Order of two Bloch levels at M in a tetragonal lattice with space group P4₃22

A particle in the infinite continuum has H = −∇² + V, with

V = −0.6 C₁ + C₂ − C₃
C₁ = cos x + cos y
C₂ = cos x cos y
C₃ = cos x sin y cos z + sin x cos y sin z

The coordinates are the phases bᵢ·r of the cell's reciprocal basis, so ∇² = ∂x² + ∂y² + 1.5∂z², with energies in units of ħ²b₁²/2m. Reciprocal vectors G = (h, j, l) have integer entries, and |G|² = h² + j² + 1.5l².

At Bloch vector k = (1/2, 1/2, 0), sector A is even under (x, y, z) → (y, x, −z + π/2), and odd under (−x, y, −z). Sector B is even under (−x, y, −z) and (−y, −x, −z + 3π/2). Bound their lowest levels, E_A and E_B, and Δ = E_B − E_A.

Bounds are rounded outwards (lower ones down, upper ones up). Percentages, and bounds on Δ for this V, come from the printed numbers.

Term by term V ≥ −(0.6×2 + 1×1 + 1×2) = −4.2, and subdividing the cell proves V ≥ v = −1.68.

Sector A has symmetrized waves of kinetic energy 0.5, 2, 2.5, …, of which 13 are needed.

function | kinetic energy t | mean square
f₁ = sin(x/2) sin(y/2) | 0.5 | 1/4
f₂ = cos(x/2) sin(y/2) sin z + sin(x/2) cos(y/2) cos z | 2 | 1/4
f₃ = sin(3x/2) sin(y/2) + sin(x/2) sin(3y/2) | 2.5 | 1/2
f₄ = cos(3x/2) sin(y/2) sin z + sin(x/2) cos(3y/2) cos z | 4 | 1/4
f₅ = sin(3x/2) cos(y/2) cos z + cos(x/2) sin(3y/2) sin z | 4 | 1/4
f₆ = sin(3x/2) sin(3y/2) | 4.5 | 1/4
f₇ = cos(3x/2) sin(3y/2) sin z + sin(3x/2) cos(3y/2) cos z | 6 | 1/4
f₈ = sin(5x/2) sin(y/2) + sin(x/2) sin(5y/2) | 6.5 | 1/2
f₉ = cos(5x/2) sin(y/2) sin z + sin(x/2) cos(5y/2) cos z | 8 | 1/4
f₁₀ = sin(5x/2) cos(y/2) cos z + cos(x/2) sin(5y/2) sin z | 8 | 1/4
f₁₁ = sin(5x/2) sin(3y/2) + sin(3x/2) sin(5y/2) | 8.5 | 1/2
f₁₂ = cos(5x/2) sin(3y/2) sin z + sin(3x/2) cos(5y/2) cos z | 10 | 1/4
f₁₃ = sin(5x/2) cos(3y/2) cos z + cos(3x/2) sin(5y/2) sin z | 10 | 1/4

C₁f₁ = −f₁ + (1/2) f₃
C₂f₁ = (1/4) f₁ − (1/4) f₃ + (1/4) f₆
C₃f₁ = −(1/4) f₂ + (1/4) f₄ + (1/4) f₅ − (1/4) f₇
Vf₁ = 0.85 f₁ + 0.25 f₂ − 0.55 f₃ − 0.25 f₄ − 0.25 f₅ + 0.25 f₆ + 0.25 f₇
C₁f₃ = f₁ − (1/2) f₃ + f₆ + (1/2) f₈
C₂f₃ = −(1/2) f₁ + (1/4) f₃ − (1/4) f₈ + (1/4) f₁₁
C₃f₃ = −(1/4) f₄ + (1/4) f₅ + (1/4) f₉ + (1/4) f₁₀ − (1/4) f₁₂ − (1/4) f₁₃
Vf₃ = −1.1 f₁ + 0.55 f₃ + 0.25 f₄ − 0.25 f₅ − 0.6 f₆ − 0.55 f₈ − 0.25 f₉ − 0.25 f₁₀ + 0.25 f₁₁ + 0.25 f₁₂ + 0.25 f₁₃

So f₁ has energy θ = 0.5 + 0.85 = 1.35, and squared couplings (after normalization) w₂ = 0.25² = 0.0625, w₃ = 0.55²×2 = 0.605, w₄ = 0.25² = 0.0625, w₅ = 0.25² = 0.0625, w₆ = 0.25² = 0.0625 and w₇ = 0.25² = 0.0625. Orthogonal to f₁ and f₃, H ≥ t + v ≥ 2 − 1.68 = 0.32. So E = 0.24 is a lower bound if the Schur complement of H − E on f₁ and f₃ is nonnegative. Each other function lowers that by at most the product of its couplings over t + v − E, which leaves 1/4 × [[a, b], [b, c]], with
a = 1.11 − 0.0625/0.08 − 0.125/2.08 − 0.0625/2.58 − 0.0625/4.08 ≥ 0.229
c = 5.62 − 0.125/2.08 − 0.36/2.58 − 0.605/4.58 − 0.125/6.08 − 0.125/6.58 − 0.125/8.08 ≥ 5.233
|b| = |−1.1 + 0.15/2.58| ≤ 1.042
As a > 0 and ac ≥ b², E_A ≥ 0.24. From above, f₁ + u f₃ has energy (1.35 − 2.2 u + 6.1 u²)/(1 + 2 u²), and u = 0.27 gives E_A ≤ 1.05.

Sector B starts at t = 0.5, 2, 2.5, …, of which ten are needed.

function | t | mean square
g₁ = cos(x/2) cos(y/2) | 0.5 | 1/4
g₂ = cos(x/2) sin(y/2) cos z + sin(x/2) cos(y/2) sin z | 2 | 1/4
g₃ = cos(3x/2) cos(y/2) + cos(x/2) cos(3y/2) | 2.5 | 1/2
g₄ = sin(3x/2) cos(y/2) sin z + cos(x/2) sin(3y/2) cos z | 4 | 1/4
g₅ = cos(3x/2) sin(y/2) cos z + sin(x/2) cos(3y/2) sin z | 4 | 1/4
g₆ = cos(3x/2) cos(3y/2) | 4.5 | 1/4
g₇ = cos(3x/2) sin(3y/2) cos z + sin(3x/2) cos(3y/2) sin z | 6 | 1/4
g₈ = sin(x/2) sin(y/2) sin 2z | 6.5 | 1/8
g₉ = cos(3x/2) cos(y/2) cos 2z − cos(x/2) cos(3y/2) cos 2z | 8.5 | 1/4
g₁₀ = sin(3x/2) sin(3y/2) sin 2z | 10.5 | 1/8

C₁g₁ = g₁ + (1/2) g₃
C₂g₁ = (1/4) g₁ + (1/4) g₃ + (1/4) g₆
C₃g₁ = (1/4) g₂ + (1/4) g₄ + (1/4) g₅ + (1/4) g₇
Vg₁ = −0.35 g₁ − 0.25 g₂ − 0.05 g₃ − 0.25 g₄ − 0.25 g₅ + 0.25 g₆ − 0.25 g₇
C₁g₂ = (1/2) g₄ + (1/2) g₅
C₂g₂ = −(1/4) g₂ + (1/4) g₄ − (1/4) g₅ + (1/4) g₇
C₃g₂ = (1/4) g₁ − (1/4) g₆ − (1/4) g₈ + (1/4) g₉ + (1/4) g₁₀
Vg₂ = −0.25 g₁ − 0.25 g₂ − 0.05 g₄ − 0.55 g₅ + 0.25 g₆ + 0.25 g₇ + 0.25 g₈ − 0.25 g₉ − 0.25 g₁₀

Here θ = 0.5 − 0.35 = 0.15, and w₂ = 0.25² = 0.0625, w₃ = 0.05²×2 = 0.005, w₄ = 0.25² = 0.0625, w₅ = 0.25² = 0.0625, w₆ = 0.25² = 0.0625 and w₇ = 0.25² = 0.0625. Keeping g₁ and g₂, with E = −0.013 below 2.5 − 1.68:
a = 0.163 − 0.005/0.833 − 0.125/2.333 − 0.0625/2.833 − 0.0625/4.333 ≥ 0.0669
c = 1.763 − 0.305/2.333 − 0.0625/2.833 − 0.0625/4.333 − 0.03125/4.833 − 0.0625/6.833 − 0.03125/8.833 ≥ 1.5766
|b| = |−0.25 − 0.15/2.333 − 0.0625/2.833 + 0.0625/4.333| ≤ 0.322
As a > 0 and ac ≥ b², E_B ≥ −0.013. From above, g₁ + u g₂ has energy (0.15 − 0.5 u + 1.75 u²)/(1 + u²), and u = 0.15 gives E_B ≤ 0.112.

So far −1.063 ≤ Δ ≤ −0.128, which already puts B lower. Now let P project on a sector's n functions of least kinetic energy, listed above or not. Ritz's upper bound ignores the rest. Schur's lower bound keeps the couplings to them, but lowers V to −1.68 among them. Aronszajn's lowers W = V + 1.68 ≥ 0 to WP(PWP)⁻¹PW, and also bounds the second level, which Temple's inequality needs.

sector | n | Ritz (upper) | Schur | Aronszajn | Temple | (upper − best lower)/splitting | time
A | 1 | 1.35 | 0.10 | 0.24 | no bound | 125% | 4 ms
A | 3 | 0.978 | 0.892 | 0.896 | 0.583 | 9.2% | 4 ms
A | 7 | 0.942 | 0.921 | 0.923 | 0.816 | 2.1% | 4 ms
A | 16 | 0.92854 | 0.92798 | 0.92800 | 0.92155 | 0.061% | 4 ms
A | 37 | 0.9280756 | 0.9280720 | 0.9280721 | 0.9279862 | 0.00039% | 6 ms
B | 1 | 0.15 | −0.10 | −0.07 | −0.82 | 25% | 4 ms
B | 3 | 0.110 | −0.007 | 0.009 | −0.101 | 11% | 5 ms
B | 7 | 0.0406 | 0.0385 | 0.0387 | 0.0319 | 0.21% | 5 ms
B | 16 | 0.03920 | 0.03891 | 0.03892 | 0.03736 | 0.031% | 5 ms
B | 37 | 0.0389515 | 0.0389502 | 0.0389502 | 0.0389377 | 0.00015% | 5 ms

Hence −0.8891254 ≤ Δ ≤ −0.8891206, and B is lower. Among all the levels at this k (uncertified), E_A is band 4 and E_B is band 1.

First-order perturbation theory gives Δ = −1.2. Second order gives 1.35 − 0.0625/1.5 − 0.605/2 − 0.125/3.5 − 0.0625/4 − 0.0625/5.5 ≈ 0.9431 for A, which is provably too high, by about 1.7% of |Δ|. For B it gives 0.15 − 0.0625/1.5 − 0.005/2 − 0.125/3.5 − 0.0625/4 − 0.0625/5.5 ≈ 0.0431, which is provably too high, by about 0.47% of |Δ|.

With λV in place of V, the two unrounded second-order sums predict Δ ≈ −1.2 λ + 0.3 λ².

λ | predicted | certified Δ
−1 | 1.50 | [1.43, 1.44]
0.25 | −0.281 | [−0.281, −0.280]
0.5 | −0.525 | [−0.522, −0.521]
1 | −0.900 | [−0.890, −0.889]
2 | −1.20 | [−1.26, −1.25]
4 | 0 | [−1.56, −1.55]